Weighted clusters for the spin-1/2 XXZ model on the frustrated bilayer honeycomb lattice, J = (1, 1, 1), Δ = 0.5

Spins 1/2 sit on the infinite frustrated bilayer honeycomb lattice. Its 2D cell has four sites (A1 to A4), and A4(−1,0) is A4 shifted by (−1,0) cells. Each cell's 14 bonds form three symmetry classes:
class 1, J₁ = 1: A1–A4, A1–A4(−1,0), A1–A4(0,−1), A2–A3, A2–A3(1,0), A2–A3(0,1) (in a layer, making separate nets)
class 2, J₂ = 1: A1–A3, A2–A4 (rungs, making dimers)
class 3, J₃ = 1: A1–A2, A1–A2(−1,0), A1–A2(0,−1), A3–A4, A3–A4(−1,0), A3–A4(0,−1) (diagonals between the layers, making separate nets)
H = Σ J (SˣᵢSˣⱼ + SʸᵢSʸⱼ + Δ SᶻᵢSᶻⱼ) counts each bond once, with Δ = 0.5 and ħ = 1. Bound the ground-state energy per site, e.

Bounds are rounded outwards (lower ones down, upper ones up). Gaps and percentages come from the printed numbers.

Let t₁, t₂, t₃ be the means of ⟨SˣSˣ + SʸSʸ⟩ over each class and z₁, z₂, z₃ those of ⟨SᶻSᶻ⟩ over each class. Then e = 1.5 t₁ + 0.5 t₂ + 1.5 t₃ + 0.75 z₁ + 0.25 z₂ + 0.75 z₃. One bond splits by its total Sᶻ, with levels −0.625, 0.375, 0.125. Term by term, e ≥ −(7/2) × 0.625 = −2.1875.

Any state bounds e from above. These repeat a unit along the given cell vectors, perhaps with commuting or disjoint gates on top, so that interval arithmetic can evaluate them on the infinite lattice.
optimized unit | repeated by | e ≤
four unentangled spins | (1,0) (0,1) | −0.625 + 10⁻⁶
four spins with 14 commuting gates exp(−iθSᶻSᶻ), one a bond, in local axes | (1,0) (0,1) | −0.7077
one 16-site cluster | (2,−2) (1,1) | −0.6863
one 12-site cluster joined by three 4-site gates | (1,1) (1,−2) | −0.7172

For Anderson's cluster bound, spread one cell's total couplings, 6 for t₁, 2 for t₂, 6 for t₃, 3 for z₁, 1 for z₂ and 3 for z₃, over the matching terms in a cluster, to make an operator W. Averaged over its symmetry copies, ⟨W⟩ = 4e in the ground state, so e ≥ λ/4 for its lowest eigenvalue λ. The weights can be tuned, and other terms added with weights that cancel over equivalent places, since neither changes that average. These are six of 45 clusters tried with tuned weights, each the best trade-off of bound and simplicity in its size range, except V, picked as a weaker contrast:
I, A1 with four of its seven neighbours: A1, A3, A4, A4(−1,0), A4(0,−1)
II, A1 with six of its seven neighbours: A1, A4, A4(−1,0), A4(0,−1), A2, A2(−1,0), A2(0,−1)
III, a triangle with six of its nine neighbours: A1, A2, A3, A4(−1,0), A4(0,−1), A3(1,0), A3(0,1), A1(1,0), A1(0,1)
IV, a tetrahedron with its eight neighbours: A1, A2, A3, A4, A1(1,0), A1(0,1), A2(−1,0), A2(0,−1), A3(1,0), A3(0,1), A4(−1,0), A4(0,−1)
V, A1 with its seven neighbours and four further sites: A1, A4, A3, A2, A4(−1,0), A4(0,−1), A2(−1,0), A2(0,−1), A1(−1,0), A1(0,−1), A3(−1,0), A3(0,−1)
VI, a tetrahedron with its eight neighbours and two further sites: A1, A2, A3, A4, A1(1,0), A1(0,1), A3(1,0), A3(0,1), A2(−1,0), A2(0,−1), A4(−1,0), A4(0,−1), A1(1,−1), A1(−1,1)

The table has certified lower bounds on e, with the number of free weights in brackets. The gap is from a row's best bound to the best trial state's energy, relative to that energy's magnitude, 0.7172.
cluster | sites | bonds by class | equal weights | tuned weights | added pair terms | added four-site terms | gap | seconds
I | 5 | 3+1+3 | −0.9556 | none free | none free | none free | 33% | <0.1
II | 7 | 3+3+3 | −0.8005 | none free | −0.8005 (2) | −0.8005 (12) | 12% | 0.3
III | 9 | 5+3+5 | −0.8629 | −0.7931 (10) | −0.7794 (24) | not run | 8.7% | 0.9
IV | 12 | 10+6+10 | −0.7890 | −0.7702 (6) | −0.7698 (10) | not run | 7.3% | 2
V | 12 | 10+6+10 | −0.8300 | −0.7809 (14) | −0.7698 (26) | not run | 7.3% | 3
VI | 14 | 12+6+12 | −0.8104 | −0.7654 (30) | −0.7535 (78) | not run | 5.1% | 56
On VI, tuned weights close 48% of the gap from −0.8104 and added pair terms 13%.

Number the sites of IV from 1 to 12. Each row's terms share its weight evenly.
for | terms | equal weight | mean in a ground state of that W | tuned weight
t₁ | 1–4, 2–3 | 1.2 | −0.228 | 3.1
t₁ | 1–11, 1–12, 2–9, 2–10, 3–7, 3–8, 4–5, 4–6 | 4.8 | −0.287 | 2.9
t₂ | 1–3, 2–4 | 2/3 | 0.223 | 0.8
t₂ | 5–9, 6–10, 7–11, 8–12 | 4/3 | 0.248 | 1.2
t₃ | 1–2, 3–4 | 1.2 | −0.228 | 3.1
t₃ | 1–7, 1–8, 2–5, 2–6, 3–11, 3–12, 4–9, 4–10 | 4.8 | −0.287 | 2.9
z₁ | 1–4, 2–3 | 0.6 | −0.034 | −0.5
z₁ | 1–11, 1–12, 2–9, 2–10, 3–7, 3–8, 4–5, 4–6 | 2.4 | −0.062 | 3.5
z₂ | 1–3, 2–4 | 1/3 | 0.027 | 0.2
z₂ | 5–9, 6–10, 7–11, 8–12 | 2/3 | 0.002 | 0.8
z₃ | 1–2, 3–4 | 0.6 | −0.034 | −0.5
z₃ | 1–7, 1–8, 2–5, 2–6, 3–11, 3–12, 4–9, 4–10 | 2.4 | −0.062 | 3.5
Equal weights let t₃ be −0.287 on 1–7 but −0.228 on the equivalent 1–2. Tuning gives these two terms the weights 0.36 and 1.6, and both means become −0.269 in a mixture of the tuned W's lowest states. For total Sᶻ = 0, 1, 2, 3, 4, W's lowest levels are −3.0809, −3.0505, −2.9646, −2.7046, −1.9600, and no other sector goes below the least of them. With these rounded weights, interval Cholesky factorization proves W ≥ −3.0809, so e ≥ −0.7703. The table's −0.7702 comes from a separate certificate, with the weights tuned to seven decimals.

The best lower bound is the table's entry for VI with added pair terms, whose certificate isn't printed. So −0.7535 ≤ e ≤ −0.7172, which is 0.0922 to 0.1285 below the unentangled state's −0.625. Diagonalizing 16 sites with periods (2,−2) (1,1) gives an uncertified −0.7530.
uncertified mean | optimum of cluster VI | best trial state | difference × coefficient in e
t₁ | −0.2665 | −0.2586 | 0.0119
t₂ | 0.2298 | 0.2303 | 0.0003
t₃ | −0.2665 | −0.2586 | 0.0119
z₁ | −0.0493 | −0.0411 | 0.0062
z₂ | 0.0202 | 0.0197 | −0.0001
z₃ | −0.0493 | −0.0411 | 0.0062
The last column adds up to 0.0364, which differs from cluster VI's gap of 0.0363 owing to rounding.

Retuning cluster IV, without added terms, at other values of Δ gives these bounds, beside some of its uncertified means:
Δ | e ≥ | z₁ | z₂ | z₃
−0.1 | −0.6965 | −0.04 | 0.01 | −0.04
0.1 | −0.7178 | −0.04 | 0.01 | −0.04
0.3 | −0.7420 | −0.05 | 0.02 | −0.05
0.7 | −0.8043 | −0.07 | 0.04 | −0.07
0.9 | −0.8480 | −0.09 | 0.06 | −0.09
1.3 | −0.9835 | −0.17 | 0.15 | −0.17
Used as a trial state at another Δ, the original ground state has energy e + (1.5 z₁ + 0.5 z₂ + 1.5 z₃)(Δ − 0.5), which can't be below that row's bound. Since e ≤ −0.7172, Δ = 0.9 gives 1.5 z₁ + 0.5 z₂ + 1.5 z₃ ≥ (−0.8480 + 0.7172)/0.4 ≥ −0.327 and Δ = −0.1 gives 1.5 z₁ + 0.5 z₂ + 1.5 z₃ ≤ (−0.6965 + 0.7172)/(−0.6) ≤ −0.034.